¹⁰⁹Xe in the g9/2–d5/2 shell model with pairing and quadrupole forces, spin 1/2

¹⁰⁹Xe is modelled as 14 protons and 15 neutrons outside an inert ⁸⁰Zr core, in the finite basis of the orbits 0g9/2 and 1d5/2 at ε = 0 and 3 MeV. They interact only through isovector pairing of time-reversed states, with G = 0.15 MeV (so that a J = 0 pair in one orbit gains (j + ½)G), and the force −0.04 MeV·(r₁r₂/b²)² P₂(cos θ₁₂) between distinct nucleons, for oscillator orbitals of length b. Bound E, the lowest of the 8 levels with spin I = 1/2.

After allowing for any numerical error, bounds are rounded outwards (lower ones down, upper ones up). Gaps come from the printed numbers, and each set of other percentages is rounded to sum to 100%, counting any unlisted rest.

Diagonal elements of the interaction V, in MeV:
g9/2–g9/2, J = 0…9: −1.04, −0.26, −0.19, −0.10, −0.004, 0.08, 0.14, 0.14, 0.05, −0.16
g9/2–d5/2, J = 2…7: −0.23, −0.09, 0.09, 0.09, 0.22, −0.33 (T = 0) and −0.23, −0.07, 0.04, 0.20, −0.01, 0.08 (T = 1)
d5/2–d5/2, J = 0…5: −0.73, −0.18, −0.03, 0.11, 0.14, −0.10
Between J = 0 pairs in g9/2, d5/2, V ≈ [−1.04, −0.85; −0.85, −0.73].

Average over all determinants of protons (g9/2)¹⁰ (d5/2)⁴, neutrons (g9/2)¹⁰ (d5/2)⁵. Pair counts times means of the unrounded V, isospin 0 then 1, are 55·(−0.0267) + 135·0.0159 for g9/2–g9/2, 45·(−0.0343) + 135·0.0343 for g9/2–d5/2 and (35/3)·(−0.0395) + (73/3)·0.0253 for d5/2–d5/2. With Σε = 27, this centroid, taken without regard to spin, is 30.92.

H is the sum over 406 pairs of V + (ε₁ + ε₂)/28, whose lowest eigenvalues, with their (J, T), are at least −1.665 (0, 1), −0.401 (1, 0), −0.331 (2, 1) and −0.315 (7, 0). So E ≥ 406·(−1.665) ≥ −675.99. By Sasaki's bound one pair state holds at most (29 − 1)/2 = 14 pairs, so filling the multiplets gives E ≥ 42·(−1.665) + 42·(−0.401) + 210·(−0.331) + 112·(−0.315) ≥ −191.57.

Minimizing ⟨H⟩ over two-body density matrices that obey necessary conditions gives a lower bound. Coupled to good angular momentum, the matrix has 44 entries, with ⟨I²⟩ = 3/4 and ⟨T²⟩ ≥ 3/4. D, Q and G require ⟨O†O⟩ ≥ 0 for O = aa, a†a† and a†a, and T1 and T2 require ⟨O†O + OO†⟩ ≥ 0 for a†a†a† and a†a†a, in blocks labelled by the rank and isospin of O. Where a row's optimum clearly violates a block not yet imposed, one is named.
conditions | blocks, largest size | E ≥ | gap | violated eigenvalue | time
D | 16, 3 | −359.01 | 22286% | G(1, 0): −22 | 20 ms
DQ | 32, 3 | 28.84 | 123% | G(5, 0): −0.080 | 40 ms
DG | 36, 4 | 27.42 | 205% | Q(4, 1): −0.087 | 60 ms
DQG | 52, 4 | 29.34 | 95% | T2(1/2, 1/2): −0.010 | 70 ms
+T1 | 76, 16 | 29.34 | 95% | T2(1/2, 1/2): −0.010 | 0.2 s
+T2 | 103, 50 | 29.40 | 91% | – | 0.8 s
From above, diagonalization (172 states, 0.4 s) gives 31.00. So 29.40 ≤ E ≤ 31.00 MeV, with the lower bound from the +T2 row, whose own certificate isn't printed. Gaps to that upper bound are shares of 1.75 MeV, the depth of V's lowest eigenvalue.

In the trial state, the DQG certificate's squares make up its gap of 1.66 MeV (G 91%, Q 9%). Of its 20 G blocks, these matter most. Listed, from unrounded values, are the lowest eigenvalue at the DQ optimum, the MeV lost if the block is dropped, its squares' value in the trial state, and the main transitions in its leading square.
block | eigenvalue | loss | value | transitions
(3, 0) | −0.06 | 0.14 | 1.12 | 54% d5/2→g9/2, 44% d5/2→d5/2
(5, 0) | −0.08 | 0.063 | 0.26 | 52% d5/2→g9/2, 43% g9/2→g9/2, 4% d5/2→d5/2

The orbits' occupations (uncertified), and the number of pairs in the fullest J = 0 isotriplet:
optimum | g9/2 | d5/2 | pairs
DQ | 19.88 | 9.12 | 3.79
DQG | 19.91 | 9.09 | 3.33
+T1 | 19.91 | 9.09 | 3.33
+T2 | 19.92 | 9.08 | 3.29
diagonalization | 19.98 | 9.02 | 2.99

With ⟨H⟩ ≤ 31 added, the last rung proves that the lowest state has, on average, 19.08 to 20.00 nucleons in g9/2 and 8.99 to 9.92 in d5/2.